Lattice gas on the fcc lattice of corners and face centres, with V₁, V₁′, V₂ and ε_A

The infinite fcc lattice of corners and face centres consists of the integer points (x, y, z) with no odd coordinate (type A) or two (type B), with metric R² = x² + y² + z². Each site has an occupation n = 0 or 1, and H = Σ V nᵢnⱼ, counting each pair once, with couplings labelled by symmetry class. A particle also costs ε_A on type A.

class | R² | example | pairs per site
1 | 2 | (0,0,0) to (1,1,0), A–B | 3
1′ | 2 | (1,1,0) to (1,0,1), B–B | 3
2 | 4 | (−1,1,0) to (1,1,0), B–B, ends share 2 class-1 neighbours | 3/2

Bound the least energy per site E₀ at each density θ from 0 to 1, for (V₁, V₁′, V₂, ε_A) = (10, 10, 1, 9), (4, 3, 2, 0) and (6, 4, 1, 0).

With spatial averages θ = ⟨n⟩ and P = ⟨nᵢnⱼ⟩, the energy per site is E = 3V₁P₁ + 3V₁′P₁′ + (3/2)V₂P₂ + (1/4)ε_A θ_A. An inequality that holds in every state of a small cluster can be averaged over all the cluster's symmetry images. That makes it a linear constraint on these moments in any configuration, periodic or not. Below, a, b, c, … are the values on a cluster's sites, in order, and brackets give the classes of their pairs. Coexisting domains of two structures attain the chord between their points (θ, E). Kanamori's method proves a chord to be E₀ by writing E minus the chord as a sum of nonnegative terms. Overall θ = (θ_A + 3θ_B)/4.

For (10, 10, 1, 9), E = (9/4)θ_A + 30P₁ + 30P₁′ + (3/2)P₂. A search of periodic cells suggests these structures, with moments (θ_A, θ_B, P₁, P₁′, P₂):
I: the empty lattice; (0, 0, 0, 0, 0); θ = 0, E = 0
II: particles only at (3,3,0), (0,1,1), (2,1,1), (3,3,2), (1,0,3), (1,2,3), with periods (4,0,0), (0,4,0), (0,0,4) (32-site cell, space group Pm-3n); (0, 1/4, 0, 0, 0); θ = 3/16, E = 0
III: particles only where 2x + z ≡ 1 mod 4 (8-site cell, space group P4₂/mmc); (0, 1/3, 0, 0, 1/6); θ = 1/4, E = 1/4
IV: particles only at (1,0,−1), (1,1,0), (0,1,1), (0,3,1), (1,3,2), (1,0,3), with periods (2,2,0), (2,−2,0), (2,0,4) (16-site cell, space group Fmmm); (0, 1/2, 0, 1/6, 1/6); θ = 3/8, E = 21/4
V: particles only at (1,1,0), (0,1,1), (1,1,2), (1,0,3), with periods (2,0,0), (0,2,0), (0,0,4) (8-site cell, space group P4₂/mmc); (0, 2/3, 0, 1/3, 1/2); θ = 1/2, E = 43/4
VI: vacancies only at (0,0,0), (2,0,0), (0,2,0), (2,2,0), (3,3,0), (0,1,1), (2,1,1), (0,0,2), (2,0,2), (0,2,2), (2,2,2), (3,3,2), (1,0,3), (1,2,3), with periods (4,0,0), (0,4,0), (0,0,4) (32-site cell, space group Pm-3n); (0, 3/4, 0, 1/2, 1/2); θ = 9/16, E = 63/4
VII: vacancies on type A and particles on type B; (0, 1, 0, 1, 1); θ = 3/4, E = 63/2
VIII: the full lattice; (1, 1, 1, 1, 1); θ = 1, E = 255/4

Chord I–II is exact, as E = (9/4)θ_A + 30P₁ + 30P₁′ + (3/2)P₂ ≥ 0.
On the square a (1,0,−1), b (1,−1,0), c (1,1,0), d (1,0,1) [types BBBB; ab, ac, bd, cd in class 1′; ad, bc in 2], the integer N = a+b+c+d has ⟨N⟩ = 4θ_B and ⟨N²⟩ = 4θ_B + 8P₁′ + 4P₂, so (N−1)(N−2) ≥ 0 gives L₁ = 1 − 4θ_B + 4P₁′ + 2P₂ ≥ 0.
Chord II–III is exact, as E − (4θ − 3/4) = (3/4)L₁ + (5/4)θ_A + 30P₁ + 27P₁′ ≥ 0.
On the regular tetrahedron a (0,0,0), b (1,1,0), c (1,0,1), d (0,1,1) [types ABBB; ab, ac, ad in 1; bc, bd, cd in 1′], N = a+b+c+d has ⟨N⟩ = θ_A + 3θ_B and ⟨N²⟩ = θ_A + 3θ_B + 6P₁ + 6P₁′, so (N−1)(N−2) ≥ 0 gives L₂ = 1 − θ_A − 3θ_B + 3P₁ + 3P₁′ ≥ 0.
Chord III–IV is exact, as E − (40θ − 39/4) = (3/4)L₁ + 9L₂ + (5/4)θ_A + 3P₁ ≥ 0.
On the sites of L₁, N = a+b+c+d has ⟨N⟩ = 4θ_B and ⟨N²⟩ = 4θ_B + 8P₁′ + 4P₂, so (N−2)(N−3) ≥ 0 gives L₃ = 3 − 8θ_B + 4P₁′ + 2P₂ ≥ 0.
Chord IV–V is exact, as E − (44θ − 45/4) = 9L₂ + (3/4)L₃ + (1/4)θ_A + 3P₁ ≥ 0.
On the sites of L₂, N = a+b+c+d has ⟨N⟩ = θ_A + 3θ_B and ⟨N²⟩ = θ_A + 3θ_B + 6P₁ + 6P₁′, so (N−2)(N−3) ≥ 0 gives L₄ = 3 − 2θ_A − 6θ_B + 3P₁ + 3P₁′ ≥ 0.
Chord V–VI is exact, as E − (80θ − 117/4) = (3/4)L₃ + 9L₄ + (1/4)θ_A + 3P₁ ≥ 0.
On (−1,1,0), (1,1,0) [types BB; in class 2], L₅ = ⟨(1−a)(1−b)⟩ = 1 − 2θ_B + P₂ ≥ 0.
Chord VI–VII is exact, as E − (84θ − 63/2) = 10L₄ + (3/2)L₅ + (5/4)θ_A ≥ 0.
On (0,0,0), (1,1,0) [types AB; in class 1], L₆ = ⟨(1−a)(1−b)⟩ = 1 − θ_A − θ_B + P₁ ≥ 0.
On (1,1,0), (1,0,1) [types BB; in class 1′], L₇ = ⟨(1−a)(1−b)⟩ = 1 − 2θ_B + P₁′ ≥ 0.
Chord VII–VIII is exact, as E − (129θ − 261/4) = (3/2)L₅ + 30L₆ + 30L₇ + (15/4)(1 − θ_B) ≥ 0.

So at chemical potential μ the ground state has θ = 3/16 for 0 < μ < 4, θ = 1/4 for 4 < μ < 40, θ = 3/8 for 40 < μ < 44, θ = 1/2 for 44 < μ < 80, θ = 9/16 for 80 < μ < 84 and θ = 3/4 for 84 < μ < 129. A linear program at fixed θ also bounds E₀, starting from the range that the one-site moments leave each term alone (Fréchet's inequalities). The table gives its bound at the θ of II, III, IV, V, VI and VII as larger clusters are admitted, and the worst gap there, relative to the 23/4 by which V beats a random arrangement with the same θ, which has E = 33/2.

θ | 3/16 | 1/4 | 3/8 | 1/2 | 9/16 | 3/4 | gap
each term alone (Fréchet) | 0 | 0 | 0 | 9/8 | 279/32 | 63/2 | 167%
plus L on ≤ 4 sites | 0 | 1/4 | 21/4 | 43/4 | 63/4 | 63/2 | 0

For (4, 3, 2, 0), E = 12P₁ + 9P₁′ + 3P₂. The candidates are:
I: θ = 0, E = 0
IX: particles on type A and vacancies on type B; (1, 0, 0, 0, 0); θ = 1/4, E = 0
X: particles only at (0,0,0), (2,0,0), (0,2,0), (2,2,0), (3,3,0), (0,1,1), (2,1,1), (0,0,2), (2,0,2), (0,2,2), (2,2,2), (3,3,2), (1,0,3), (1,2,3), with periods (4,0,0), (0,4,0), (0,0,4) (32-site cell, space group Pm-3n); (1, 1/4, 1/4, 0, 0); θ = 7/16, E = 3
VI: θ = 9/16, E = 6
VII: θ = 3/4, E = 12
VIII: θ = 1, E = 24

Chord I–IX is exact, as E = 12P₁ + 9P₁′ + 3P₂ ≥ 0.
On the tetrahedron a (1,−1,0), b (0,0,0), c (1,1,0), d (1,0,1) [types BABB; ab, bc, bd in 1; ad, cd in 1′; ac in 2], N = a+b+c+d has ⟨N⟩ = θ_A + 3θ_B and ⟨N²⟩ = θ_A + 3θ_B + 6P₁ + 4P₁′ + 2P₂, so (N−1)(N−2) ≥ 0 gives L₈ = 1 − θ_A − 3θ_B + 3P₁ + 2P₁′ + P₂ ≥ 0.
Chord IX–X is exact, as E − (16θ − 4) = L₂ + 3L₈ ≥ 0.
On (0,0,0), (1,1,0), (1,0,1) [types ABB; ab, ac in 1; bc in 1′], (a+b+c−1)(a+b+c−2) ≥ 0 gives L₉ = 1 − θ_A − 2θ_B + 2P₁ + P₁′ ≥ 0.
On a (1,0,−1), b (1,−1,0), c (0,0,0), d (1,1,0), e (1,0,1) [types BBABB; ac, bc, cd, ce in 1; ab, ad, be, de in 1′; ae, bd in 2], N = a+b+c+d+e has ⟨N⟩ = θ_A + 4θ_B and ⟨N²⟩ = θ_A + 4θ_B + 8P₁ + 8P₁′ + 4P₂, so (N−2)(N−3) ≥ 0 gives L₁₀ = 3 − 2θ_A − 8θ_B + 4P₁ + 4P₁′ + 2P₂ ≥ 0.
Chord X–VI is exact, as E − (24θ − 15/2) = 3L₉ + (3/2)L₁₀ ≥ 0.
On the sites of L₈, N = a+b+c+d has ⟨N⟩ = θ_A + 3θ_B and ⟨N²⟩ = θ_A + 3θ_B + 6P₁ + 4P₁′ + 2P₂, so (N−2)(N−3) ≥ 0 gives L₁₁ = 3 − 2θ_A − 6θ_B + 3P₁ + 2P₁′ + P₂ ≥ 0.
Chord VI–VII is exact, as E − (32θ − 12) = L₄ + 3L₁₁ ≥ 0.
Chord VII–VIII is exact, as E − (48θ − 24) = 3L₅ + 12L₆ + 9L₇ ≥ 0.
So θ = 1/4 for 0 < μ < 16, θ = 7/16 for 16 < μ < 24, θ = 9/16 for 24 < μ < 32 and θ = 3/4 for 32 < μ < 48.

For (6, 4, 1, 0), E = 18P₁ + 12P₁′ + (3/2)P₂. The candidates are:
I: θ = 0, E = 0
IX: θ = 1/4, E = 0
IV: θ = 3/8, E = 9/4
V: θ = 1/2, E = 19/4
VI: θ = 9/16, E = 27/4
VII: θ = 3/4, E = 27/2
VIII: θ = 1, E = 63/2

Chord I–IX is exact, as E = 18P₁ + 12P₁′ + (3/2)P₂ ≥ 0.
Chord IX–IV is exact, as E − (18θ − 9/2) = 3L₂ + (3/2)L₈ + (9/2)P₁ ≥ 0.
On the sites of L₁₀, N = a+b+2c+d+e has ⟨N⟩ = 2θ_A + 4θ_B and ⟨N²⟩ = 4θ_A + 4θ_B + 16P₁ + 8P₁′ + 4P₂, so (N−2)(N−3) ≥ 0 gives L₁₂ = 3 − 3θ_A − 8θ_B + 8P₁ + 4P₁′ + 2P₂ ≥ 0.
Chord IV–V is exact, as E − (20θ − 21/4) = 3L₂ + (1/12)L₃ + (2/3)L₁₂ + (11/3)P₁ ≥ 0.
Chord V–VI is exact, as E − (32θ − 45/4) = (3/4)L₃ + L₇ + 8L₉ + 2P₁ ≥ 0.
Chord VI–VII is exact, as E − (36θ − 27/2) = (3/2)L₅ + 3L₇ + 9L₉ ≥ 0.
Chord VII–VIII is exact, as E − (72θ − 81/2) = (3/2)L₅ + 18L₆ + 12L₇ + 9(1 − θ_B) ≥ 0.
So θ = 1/4 for 0 < μ < 18, θ = 3/8 for 18 < μ < 20, θ = 1/2 for 20 < μ < 32, θ = 9/16 for 32 < μ < 36 and θ = 3/4 for 36 < μ < 72.

The searches whose results were kept took 1 s.